Carrying a lower bound's operators from one geometry to the next: one Al–B σ bond and two empty orbitals of the singlet [BH2][Al] with its B–Al bond stretched to 4.15 Å

The singlet AlBH₂ (SMILES [BH2][Al]), with its B–Al bond stretched from 2.04 to 4.15 Å. Its heavy atoms lie in the xy plane. We keep 2 electrons in 4 atom-centred combinations of RHF/def2-SVP orbitals, and freeze the other 18. They are 1 = sp(B→Al), 2 = p(Al→B), 3 = pz(Al), 4 = p(Al).

Let a_p and b_p remove an up and a down electron from orbital p, and E_pq = a_p†a_q + b_p†b_q. Then H = Σ h_pq E_pq + ½ Σ (pq|rs) (E_pq E_rs − δ_qr E_ps) is defined by these rounded integrals, with h_pq = h_qp and (pq|rs) = (qp|rs) = (rs|pq). Any others are set to zero. That can drop small repulsion integrals, apart from their mean field, which we add to h. With that and the rounding, this H is only a model of the active space. Energies are in millihartree.
h11 = −574, h22 = −377, h33 = −334, h44 = −334, h12 = −46, h24 = 1
(11|11) = 491, (11|22) = 176, (11|33) = 140, (11|44) = 140, (22|22) = 298, (22|33) = 269, (22|44) = 269, (33|33) = 312, (33|44) = 277, (44|44) = 312
(12|12) = 5, (23|23) = 17, (24|24) = 17, (34|34) = 17
(11|12) = −2, (22|12) = −4, (33|12) = −7, (44|12) = −7

E₀ is the lowest energy of this finite-basis H for N↑ = 1 up and N↓ = 1 down electrons. Write u_p = a_p†a_p and d_p = b_p†b_p for the occupations. ⟨H⟩ is linear in the moments, the expectation values of normal-ordered products, which make up the reduced density matrices (RDMs). As H is real, we can take the state to be real, so that a product and its adjoint have the same moment. We also average every state over exchanging up and down, so that ⟨d1⟩ = ⟨u1⟩ and so on. Minimizing ⟨H⟩ over all values of the moments that meet a chosen set of necessary conditions is a semidefinite program, and gives a lower bound (the variational 2-RDM method, or bootstrap).

The N-representability conditions that we impose are:
- Sum rules: ⟨(N↑ − 1)X⟩ = ⟨(N↓ − 1)X⟩ = 0, where X is 1, a_p†a_q or b_p†b_q.
- Box bounds: a product of occupations has a moment between 0 and 1, and any other moment is within ±0.5.
- ⟨A†A⟩ ≥ 0 for each single operator A that is a product of one or two creators or annihilators.
- The square O†O has ⟨O†O⟩ ≥ 0 for every real combination O of the operators in a chosen basis, so that their moment matrix ⟨A†B⟩ is positive semidefinite. It has a block for each way of changing N↑ and N↓, up to exchanging them: a†a (with b†b and 1), a†b, aa, ba, a†a†, a†b†, a and a†. Complete blocks give the P (pair), Q (hole pair) and G (particle–hole) conditions. With only two electrons, P alone would already be exact.

This H is small enough to diagonalize, so we do that first. To make a trial state, we take the main kets of the exact lowest state, and optimize and round their amplitudes. This trial state, which we don't normalize, gives an upper bound. In its kets, pq creates the singlet pair a_p†b_q† + a_q†b_p†, and pp creates a_p†b_p†.
ψ = 50|12⟩ + 30|11⟩ + 14|22⟩
Its energy is U ≈ −812.742, and its correlation energy, counted from the determinant of its most occupied natural orbitals, is 42. The orbitals hold 1.12, 0.88, 0.00 and 0.00 electrons. By the gap we mean U minus the lower bound, and by a gain or loss a rise or fall of the lower bound. We also solve with complete blocks beforehand, and use that bound and E₀ to judge our progress and decide when to stop.

We start with these operators in the basis:
Complete blocks: a†a†, a†b†
The bound is then −950.0.

At each step we look for single operators or small groups that would rule out the current minimizer, and shortlist them, mainly by cheap estimates that use ψ. We try each candidate by solving again, and keep the one that raises the bound most per operator. Those that we show or work through are picked afterwards: the winner, and a sample that favours large gains and violations. Choices are made before rounding, and ties or very near ties are broken arbitrarily. Gains, losses and computed bounds follow from the rounded gaps, so a very small gain or loss shows as zero. Moments, matrix entries, weights and other diagnostics are each rounded from unrounded values, so they can disagree in the last digits, or show as zero when small. Numbers are computed in floating point unless they are called proved. Proved bounds are rounded outwards, and the windows between them come from the printed numbers, as do percentages. By the minimizer we mean the optimal moments, taken near their analytic centre if they aren't unique.

In tables, O combines the new operators, and perhaps some already in the basis, so that its square has a negative average at the minimizer.

Steps 1 to 7, showing only what we keep:
step | gap | add | O | ⟨O†O⟩ | in ψ | gain
1 | 137.3 | b1a1, b2a1 | b1a1 − 0.8 b2a1 | −0.60 | 0.016 | 53.2
2 | 84.1 | a3†b3, a4†b4 | a3†b3 − a4†b4 | −1.0 | 0 | 16.9
3 | 67.2 | a2†b2 | a3†b3 − 0.7 a2†b2 | −0.51 | 0.20 | 25.3
4 | 41.9 | b3a3, b4a4 | b3a3 + b4a4 | −1.0 | 0 | 10.3
5 | 31.6 | b2a2 | b2a2 + b3a3 | −0.85 | 0.032 | 25.6
6 | 6.02 | b4a2, b2a4 | b2a2 + 0.8 b4a2 + 0.8 b2a4 | −1.2 | 0.03 | 3.74
7 | 2.280 | a2†a3, b2†b3 | a2†a3 + b2†b3 | −0.15 | 0 | 2.075

With 12 operators added, the gap is 0.205. We stop here, and accept this gap against the 0.074 that complete blocks would leave. We try removing each operator in turn, and drop 15 that add little. We keep these, with a gap of 0.205:
Block a†a: a2†a3, b2†b3
Block a†b: a3†b3, a4†b4
Block ba: b1a1, b2a1, b2a2, b4a2, b3a3, b2a4, b4a4
Block a†b†: a1†b1†, a1†b2†, a2†b1†, a2†b2†, a2†b4†, a3†b3†, a4†b2†, a4†b4†

The dual solution is a certificate: it writes ⟨H⟩ as the bound plus nonnegative terms, such as weighted squares. A term's slack is its value in ψ, so the slacks add up to the gap and show where the bound, or ψ, falls short. In a tight certificate, an operator's square can therefore have a large weight only if the operator nearly annihilates ψ. A certificate's split into squares isn't unique, so squares that we quote in different places can come from different splits.

The sum-of-squares certificate for the conditions that we chose, rounded to rational numbers and verified in exact arithmetic, proves E₀ ≥ −812.947. These are some of its main squares:
weight | operator | slack
322 | a1†b1† + 0.15 a1†b2† + 0.15 a2†b1† + 0.04 a2†b2† + … | 0.050
143 | b1a1 − 0.6 b2a1 − 0.04 b2a2 + … | 0.004
13 | a2†b2† + 0.3 a1†b2† + 0.3 a2†b1† − 0.08 a2†b4† + … | 0.098
3.2 | a1†b2† − a2†b1† − 0.05 a2†b4† + 0.05 a4†b2† | 0.009
To see why a1†b1† and a2†b1† go together, note that a1†b1†|22⟩ = −a2†b1†|12⟩. These kets have amplitudes 14 and 50 in ψ, so they cancel in a1†b1† + 0.28 a2†b1†. Its square averages to 0 in ψ, against 0.032 for a1†b1† alone.
Note that b1a1|11⟩ = b2a1|12⟩. These kets have amplitudes 30 and 50 in ψ, so they cancel in b1a1 − 0.6 b2a1. Its square averages to 0 in ψ, against 0.15 for b1a1 alone.
Note that a2†b2†|11⟩ = −a1†b2†|12⟩. These kets have amplitudes 30 and 50 in ψ, so they cancel in a2†b2† + 0.6 a1†b2†. Its square averages to 0 in ψ, against 0.15 for a2†b2† alone.

With the trial state, we have proved −812.947 ≤ E₀ ≤ −812.742, a window of 0.205, or 0.49% of ψ's correlation energy. Our earlier diagonalization gave E₀ ≈ −812.816, so the lower bound is off by 0.131 and the upper by 0.074.

The next geometry: one Al–B σ bond and two empty orbitals of the singlet [BH2][Al] with its B–Al bond stretched to 3.45 Å. We number each geometry's orbitals to match the last as well as we can, by their names, integrals and mean-field density, and carry each operator over by those numbers. H now has these integrals:
h11 = −611, h22 = −417, h33 = −364, h44 = −365, h12 = −78
(11|11) = 516, (11|22) = 213, (11|33) = 166, (11|44) = 166, (22|22) = 316, (22|33) = 275, (22|44) = 276, (33|33) = 312, (33|44) = 278, (44|44) = 312
(12|12) = 6, (23|23) = 19, (24|24) = 19, (34|34) = 17
(11|12) = 2, (33|12) = −6, (44|12) = −6

As before, we first diagonalize H, solve with complete blocks, and make a trial state:
ψ = 50|12⟩ + 39|11⟩ + 20|22⟩ − |33⟩ − |44⟩
Its energy is U ≈ −899.001, and its correlation energy, counted from the determinant of its most occupied natural orbitals, is 26. The orbitals hold 1.16, 0.84, 0.00 and 0.00 electrons.

With the same 19 operators, the bound is −899.037 and the gap is 0.036. This is what removing some of them would lose, for the last H and for this one:
operator | loss before | loss now
a4†b4 | 16.97 | 17.00
b4a2 | 16.91 | 19.00
a1†b1† | 83.4 | 100.4
a2†b1† | 9.11 | 10.37
a2†b2† | 6.25 | 10.83
a2†b4† | 0.080 | 0.000

We add nothing here, and accept this gap against the 0.010 that complete blocks would leave. We try removing each operator in turn, and drop a2†b4† and a4†b2†, which add little. The gap is then 0.036.

The sum-of-squares certificate for the conditions that we chose, rounded to rational numbers and verified in exact arithmetic, proves E₀ ≥ −899.038. These are some of its main squares:
weight | operator | slack
223 | b2a2 − 0.28 b1a1 − 0.18 b2a1 + 0.08 b4a4 + … | <0.0001
158 | a1†b1† + 0.44 a2†b2† + 0.37 a1†b2† + 0.37 a2†b1† + … | 0.020
144 | b1a1 − 0.77 b2a1 | 0.001
16 | a1†b2† − a2†b1† | 0.009
Note that b2a2|22⟩ = b1a1|11⟩. These kets have amplitudes 20 and 39 in ψ, so they cancel in b2a2 − 0.51 b1a1. Its square averages to less than 0.00001 in ψ, against 0.058 for b2a2 alone.

With the trial state, we have proved −899.038 ≤ E₀ ≤ −899.001, a window of 0.037, or 0.14% of ψ's correlation energy. Our earlier diagonalization gave E₀ ≈ −899.011, so the lower bound is off by 0.027 and the upper by 0.010.

The next geometry: one Al–B σ bond and two empty orbitals of the singlet [BH2][Al] with its B–Al bond stretched to 2.40 Å. The orbitals are now 1 = sp(B→Al), 2 = sp(Al→B), 3 = pz(Al), 4 = p(Al). H now has these integrals:
h11 = −741, h22 = −504, h33 = −432, h44 = −434, h12 = −208, h14 = 8, h24 = −9
(11|11) = 591, (11|22) = 298, (11|33) = 220, (11|44) = 219, (22|22) = 363, (22|33) = 295, (22|44) = 295, (33|33) = 314, (33|44) = 279, (44|44) = 316
(12|12) = 12, (23|23) = 25, (24|24) = 26, (34|34) = 18
(11|12) = 17, (11|14) = −2, (22|12) = 19, (33|12) = 3, (33|24) = −2, (44|12) = 3, (44|24) = −2

As before, we first diagonalize H, solve with complete blocks, and make a trial state:
ψ = 50|11⟩ + 48|12⟩ + 29|22⟩ − |33⟩ − |44⟩
Its energy is U ≈ −1249.352, and its correlation energy, counted from the determinant of its most occupied natural orbitals, is 9.5. The orbitals hold 1.21, 0.79, 0.00 and 0.00 electrons.

With the same 17 operators, the bound is −1295.5 and the gap is 46.1. This is what removing some of them would lose, for the last H and for this one:
operator | loss before | loss now
a2†a3 | 18.99 | 25.0
b2†b3 | 18.99 | 25.0
b1a1 | 84.4 | 113.8
b2a2 | 26.08 | 50.6
b3a3 | 33.1 | 42.6
a1†b1† | 100.4 | 141.8
a4†b4† | 0.037 | 0.3

Step 1. The gap is 46.1. We try 23 candidates, and show 9.
Slack in each block or other part of the certificate, leaving out any that rounds to zero: box bounds 46.0, a†b† 0.1.
Terms with most slack, taking at most one from each block: 36(0.5 − ⟨a2†a4⟩) has 18; 32(0.5 + ⟨a1†a4⟩) has 16; 8.0(0.5 − ⟨d1a1†a4⟩) has 4.0.
The off-diagonal moments that lower the minimizer's energy most, relative to ψ, are ⟨a2†a4⟩ = 0.5 (0.00 in ψ; coefficient −36 in ⟨H⟩, counting every term with this moment), ⟨a1†a4⟩ = −0.5 (0.00 in ψ; coefficient 32 in ⟨H⟩) and ⟨d1a1†a4⟩ = 0.5 (0.00 in ψ; coefficient −8 in ⟨H⟩).
add | O | ⟨O†O⟩ | in ψ | gain
b1†b2, b1†b4 | b1†b4 − 0.8 b1†b2 | −1.3 | 0.25 | 7.9
a1†b4 | a1†b4 − a4†b4 | −1.0 | <0.01 | 4.0
a4†b2 | a4†b4 − 0.7 a4†b2 | −0.51 | 0.19 | 16.8
a1†a2†, a1†a4† | a1†a2† + 0.8 a1†a4† | −1.3 | 0.25 | 7.9
a1†b4† | a1†b1† − 0.9 a1†b4† | −1.4 | 0.43 | 7.6
a2†b4† | a2†b1† − 0.6 a1†b2† − 0.6 a2†b4† | −0.34 | 0.26 | 29.4
a4†b1† | a1†b1† − 0.9 a4†b1† | −1.4 | 0.43 | 7.6
a4†b2† | a1†b2† − 0.6 a2†b1† − 0.6 a4†b2† | −0.34 | 0.26 | 29.4
a1, a2, a4 | a4 + 0.7 a1 − 0.7 a2 | −1.4 | 0.02 | 33.9
We keep a2†b4†, which puts a pair into sp(Al→B) and p(Al). The new certificate has a2†b4† in the square of a1†b2† + 0.61 a2†b2† − 0.58 a2†b1† + 0.25 a2†b4† + 0.04 a4†b4† + …, with weight 112, and its cross terms with a2†b4† supply all of the coefficient −36 of ⟨a2†a4⟩ in ⟨H⟩.

Step 2. The gap is 16.68. We try 26 candidates, and show 8.
Slack by part: box bounds 12.0, ba 0.2, a†b† 4.5.
Terms with most slack: the square of a1†b2† + 0.61 a2†b2† − 0.58 a2†b1† − 0.26 a1†b1† + … with weight 111 has 4.5; 8.0(0.5 − ⟨d1a1†a4⟩) has 4.0.
Off the diagonal, the energy is lowered most by ⟨a2†a4⟩ = 0.14 (0.00 in ψ; coefficient −36 in ⟨H⟩), ⟨d1a1†a4⟩ = 0.5 (0.00 in ψ; coefficient −8 in ⟨H⟩) and ⟨u3a2†a4⟩ = 0.5 (0.00 in ψ; coefficient −8 in ⟨H⟩).
add | O | ⟨O†O⟩ | in ψ | gain
a2†a4, b2†b4, d3 | d3 − 0.7 a2†a4 − 0.7 b2†b4 | −1.4 | <0.01 | 7.83
a4†a3 | a2†a3 + a4†a3 | −1.0 | <0.01 | 3.84
b4†b3 | b2†b3 + b4†b3 | −1.0 | <0.01 | 3.84
a4†b2 | a4†b4 − 0.3 a4†b2 | −0.042 | 0.036 | 1.49
a2a1, a4a1 | a2a1 + a4a1 | −1.0 | 0 | 4.00
b4a1 | b4a1 − 0.7 b1a1 + 0.7 b2a1 | −1.2 | <0.01 | 6.80
a1†a2†, a1†a4† | a1†a2† + 0.8 a1†a4† | −0.75 | 0.25 | 4.25
a1†b4† | a1†b1† − 0.8 a1†b4† | −0.61 | 0.36 | 4.35
We keep b4a1, which takes a pair from sp(B→Al) and p(Al). Since b4a1 takes an electron from the nearly empty p(Al), it nearly annihilates ψ, and its square averages to about 0 there. The new certificate has b4a1 in the square of b4a1 − 0.1 b1a1 + 0.1 b2a1, with weight 42, and its cross terms with b4a1 supply all of the coefficient −8 of ⟨d1a1†a4⟩ in ⟨H⟩.

Step 3. The gap is 9.88. We try 24 candidates, and show 8.
Terms with most slack: the square of a1†b2† + 0.63 a2†b2† − 0.5 a2†b1† + 0.26 a2†b4† + … with weight 122 has 5.5; 4.0(0.5 + ⟨u1a2†a4⟩) has 2.0.
(a) The minimizer has ⟨u3a2†a4⟩ = 0.5 (0.00 in ψ; coefficient −8 in ⟨H⟩), ⟨u3⟩ = 0.02, ⟨u2u3⟩ = 0 and ⟨u3u4⟩ = 0. For O = b2†b3 + b4†b3,
⟨O†O⟩ = [⟨u3⟩ − ⟨u2u3⟩] + [⟨u3⟩ − ⟨u3u4⟩] − 2⟨u3a2†a4⟩ = 0.02 + 0.02 − 1.00 = −0.96, against less than 0.01 in ψ.
Adding b4†b3 would constrain ⟨u3a2†a4⟩, whose box-bound term has slack 2.0. It gains 3.79.
(b) The minimizer has ⟨a2†a4⟩ = 0.17 (0.00 in ψ; coefficient −36 in ⟨H⟩). For A = a1†b4†, B = a1†b2†, C = a2†b2† and D = a2†b4†,
⟨A†A⟩ = 1 − ⟨u1⟩ − ⟨u4⟩ + ⟨u1d4⟩ = 0.39
⟨A†B⟩ = −⟨a2†a4⟩ + ⟨d1a2†a4⟩ = −0.16, ⟨B†B⟩ = 1 − ⟨u1⟩ − ⟨u2⟩ + ⟨u1d2⟩ = 0.31
⟨A†C⟩ = ⟨a1†b4†b2a2⟩ = 0.00, ⟨B†C⟩ = −⟨a1†a2⟩ + ⟨d2a1†a2⟩ = −0.31, ⟨C†C⟩ = 1 − 2⟨u2⟩ + ⟨u2d2⟩ = 0.36
⟨A†D⟩ = −⟨a1†a2⟩ + ⟨d4a1†a2⟩ = −0.47, ⟨B†D⟩ = ⟨a1†b2†b4a2⟩ = 0.01, ⟨C†D⟩ = −⟨a2†a4⟩ + ⟨d2a2†a4⟩ = −0.16, ⟨D†D⟩ = 1 − ⟨u2⟩ − ⟨u4⟩ + ⟨u2d4⟩ = 0.62
So O = A + 0.9B + 0.8C + 0.8D has ⟨O†O⟩ = −0.41, against 0.021 in ψ.
Adding a1†b4† gains 5.55.
(c) For O = a2†a3 + a4†a3,
⟨O†O⟩ = [⟨u3⟩ − ⟨u2u3⟩] + [⟨u3⟩ − ⟨u3u4⟩] − 2⟨u3a2†a4⟩ = 0.02 + 0.02 − 1.00 = −0.96, against less than 0.01 in ψ.
Adding a4†a3 would constrain ⟨u3a2†a4⟩, whose box-bound term has slack 2.0. It gains 3.79.
Gains from other candidates: a1†a2 and a1†a4 → 4.70; a2†a4 and u3 → 3.85; a3a2 and a4a3 → 4.00; a1†a2† and a1†a4† → 4.32; a4†b1† → 0.31.
We keep a1†b4†, which puts a pair into sp(B→Al) and p(Al). The operator a1†b4† + 0.8 a2†b4† puts an electron into the bonding combination of sp(B→Al) and sp(Al→B), φ1 + 0.8φ2 (where φ_p is orbital p), which already holds 0.99 up electrons. So its square averages to only 0.019 in ψ, against 0.40 for a1†b4† alone. The new certificate has a1†b4† in the square of a2†b2† − 0.97 a1†b1† + 0.67 a1†b4† + 0.54 a2†b4† + …, with weight 25, and its cross terms with a1†b4† supply all of the coefficient 32 of ⟨a1†a4⟩ in ⟨H⟩.

Step 4. The gap is 4.33. We try 22 candidates, and show 7.
Slack by part: box bounds 4.00, a†a 0.01, ba 0.01, a†b† 0.31.
Terms with most slack: 4.0(0.5 + ⟨u1a2†a4⟩) has 2.0; 4.0(0.5 − ⟨u3a2†a4⟩) has 2.0.
Off the diagonal, the energy is lowered most by ⟨u3a2†a4⟩ = 0.5 (0.00 in ψ; coefficient −8 in ⟨H⟩), ⟨a1†a2⟩ = 0.4774 (0.4769 in ψ; coefficient −832 in ⟨H⟩) and ⟨a2†a4⟩ = 0.010 (0.000 in ψ; coefficient −36 in ⟨H⟩).
add | O | ⟨O†O⟩ | in ψ | gain
a2†a4, u3 | a2†a4 − u3 | −1.0 | <0.01 | 3.99
u3, a4†a2 | u3 − 0.7 a4†a2 | −0.50 | 0.19 | 3.68
a4†a3 | a2†a3 + a4†a3 | −1.0 | <0.01 | 3.98
d1, b2†b4 | b2†b4 + 0.6 d1 | −0.38 | 0.22 | 3.67
b4†b3 | b2†b3 + b4†b3 | −1.0 | <0.01 | 3.98
a3a2, a4a3 | a3a2 + a4a3 | −1.0 | 0 | 4.00
a1†a2†, a1†a4† | a1†a2† + 0.7 a1†a4† | −0.52 | 0.19 | 3.64
We keep a4†a3, which moves an electron from pz(Al) to p(Al). Since a4†a3 takes an electron from the nearly empty pz(Al), it nearly annihilates ψ, and its square averages to only 0.0001 there. The new certificate has a4†a3 in the square of a2†a3 + a4†a3, with weight 4.0, and its cross terms with a4†a3 supply all of the coefficient −8 of ⟨u3a2†a4⟩ in ⟨H⟩.

With 4 operators added, the gap is 0.347. We stop here, and accept this gap against the 0.020 that complete blocks would leave. We try removing each operator in turn, but drop none.

The sum-of-squares certificate for the conditions that we chose, rounded to rational numbers and verified in exact arithmetic, proves E₀ ≥ −1249.700. These are some of its main squares:
weight | operator | slack
377 | b2a2 − 0.35 b2a1 − 0.24 b1a1 + 0.06 b4a4 + … | 0.0004
289 | a1†b2† + 0.78 a1†b1† + 0.55 a2†b2† + 0.04 a2†b1† + … | 0.082
248 | b2a1 − 0.96 b1a1 − 0.04 b4a1 − 0.03 b4a2 + … | <0.0001
41 | a1†b1† − 0.56 a2†b2† − 0.54 a1†b4† − 0.44 a2†b4† + … | 0.246

With the trial state, we have proved −1249.700 ≤ E₀ ≤ −1249.352, a window of 0.348, or 3.7% of ψ's correlation energy. Our earlier diagonalization gave E₀ ≈ −1249.373, so the lower bound is off by 0.327 and the upper by 0.021.

The next geometry: one Al–B σ bond and two empty orbitals of the singlet [BH2][Al]. H now has these integrals:
h11 = −818, h22 = −511, h33 = −456, h44 = −457, h12 = −285, h14 = 20, h24 = −23
(11|11) = 622, (11|22) = 330, (11|33) = 244, (11|44) = 241, (22|22) = 369, (22|33) = 299, (22|44) = 300, (33|33) = 314, (33|44) = 280, (44|44) = 317
(12|12) = 16, (23|23) = 29, (24|24) = 29, (34|34) = 18
(11|12) = 27, (11|14) = −5, (11|24) = −2, (22|12) = 28, (22|14) = −3, (22|24) = 6, (33|12) = 7, (33|24) = −2, (44|12) = 8, (44|24) = −2

As before, we first diagonalize H, solve with complete blocks, and make a trial state:
ψ = 200|11⟩ + 171|12⟩ + 107|22⟩ − 4|33⟩ − 4|44⟩ + 3|14⟩
Its energy is U ≈ −1446.122, and its correlation energy, counted from the determinant of its most occupied natural orbitals, is 5.9. The orbitals hold 1.26, 0.74, 0.00 and 0.00 electrons.

With the same 21 operators, the bound is −1467.35 and the gap is 21.23. This is what removing some of them would lose, for the last H and for this one:
operator | loss before | loss now
a2†a3 | 28.90 | 17.4
a4†a3 | 3.98 | 0.00
b4a1 | 8.14 | 18.0
b2a2 | 58.4 | 76.7
b3a3 | 42.7 | 45.5
b2a4 | 26.00 | 29.4
b4a4 | 43.7 | 46.7
a2†b2† | 47.2 | 66.9
a2†b4† | 11.23 | 36.6
a3†b3† | 1.627 | 5.97

Step 1. The gap is 21.23. We try 23 candidates, and show 7.
add | O | ⟨O†O⟩ | in ψ | gain
a1†a3 | a1†a3 + 0.7 a2†a3 − 0.7 a4†a3 | −0.67 | <0.001 | 1.85
b4†b1, b4†b2 | b4†b2 − 0.9 b4†b1 | −1.3 | 0.02 | 2.87
a4†b2 | a4†b4 − 0.7 a4†b2 | −0.21 | 0.17 | 3.98
a2a1, a4a2 | a2a1 + a4a2 | −1.0 | 0 | 6.00
b1a2 | b2a1 − b1a2 | −0.73 | 0 | 13.06
b1a4 | b1a4 + 0.8 b2a1 | −0.39 | 0.18 | 12.96
a1, a2 | a2 − 0.8 a1 | −0.35 | 0.009 | 11.89
We keep b1a2, which takes a pair from sp(B→Al) and sp(Al→B). The operator b1a2 − 0.8 b1a1 takes an electron from the antibonding combination of sp(Al→B) and sp(B→Al), φ2 − 0.8φ1, which holds only 0.006 up electrons. So its square averages to only 0.0011 in ψ, against 0.27 for b1a2 alone. The new certificate has b1a2 in the square of b1a2 − 0.5 b1a1 − 0.35 b2a2 − 0.2 b2a1 + …, with weight 273.

Step 2. The gap is 8.17. We try 22 candidates, and show 5.
Slack by part: box bounds 8.0, a†b† 0.2.
Terms with most slack: 6.0(0.5 − ⟨u2a1†a4⟩) has 3.0; 6.0(0.5 + ⟨u3a1†a4⟩) has 3.0; 2.0(0.5 − ⟨u3a1†a2⟩) has 1.0.
add | O | ⟨O†O⟩ | in ψ | gain
a1†a3 | a1†a3 + a2†a3 | −1.0 | <0.01 | 7.99
b1†b3 | b1†b3 + b2†b3 | −1.0 | <0.01 | 2.00
a3a1, a3a2, a4a3 | a3a1 − 0.7 a3a2 − 0.7 a4a3 | −1.4 | 0 | 8.00
a3a1, a4a3 | a3a1 − a4a3 | −1.0 | 0 | 6.00
a1†a2†, a1†a4†, a2†a4† | a2†a4† + 0.9 a1†a4† + 0.8 a1†a2† | −1.6 | 0.07 | 7.99
We keep a1†a3, which moves an electron from pz(Al) to sp(B→Al). The new certificate has a1†a3 in the square of a1†a3 − 0.75 a4†a3 + 0.25 a2†a3, with weight 8.0.

With 2 operators added, the gap is 0.176. We stop here, and accept this gap against the 0.005 that complete blocks would leave. We try removing each operator in turn, but drop none.

The sum-of-squares certificate for the conditions that we chose, rounded to rational numbers and verified in exact arithmetic, proves E₀ ≥ −1446.299. These are some of its main squares:
weight | operator | slack
492 | b2a2 − 0.2 b1a1 − 0.2 b1a2 − 0.19 b2a1 + … | 0.0003
286 | a1†b1† + 0.75 a2†b1† + 0.4 a2†b2† + 0.34 a1†b2† + … | 0.042
266 | b1a1 − 0.59 b2a1 − 0.58 b1a2 + 0.05 b4a1 + … | 0.0005
126 | a1†b2† + 0.85 a2†b2† + 0.31 a1†b4† + 0.25 a2†b4† + … | 0.120

With the trial state, we have proved −1446.299 ≤ E₀ ≤ −1446.122, a window of 0.177, or 3.0% of ψ's correlation energy. Our earlier diagonalization gave E₀ ≈ −1446.127, so the lower bound is off by 0.172 and the upper by 0.005.

Here is a summary, with the gap that each H has if we give it the final basis, or complete blocks:
B–Al in Å | gap at first | added | dropped | kept | gap then | with the final basis | with complete blocks
4.15 | 137.3 | 12 | 15 | 19 | 0.205 | 0.142 | 0.074
3.45 | 0.036 | 0 | 2 | 17 | 0.036 | 0.025 | 0.010
2.4 | 46.1 | 4 | 0 | 21 | 0.347 | 0.137 | 0.020
2.04 | 21.23 | 2 | 0 | 23 | 0.176 | 0.176 | 0.005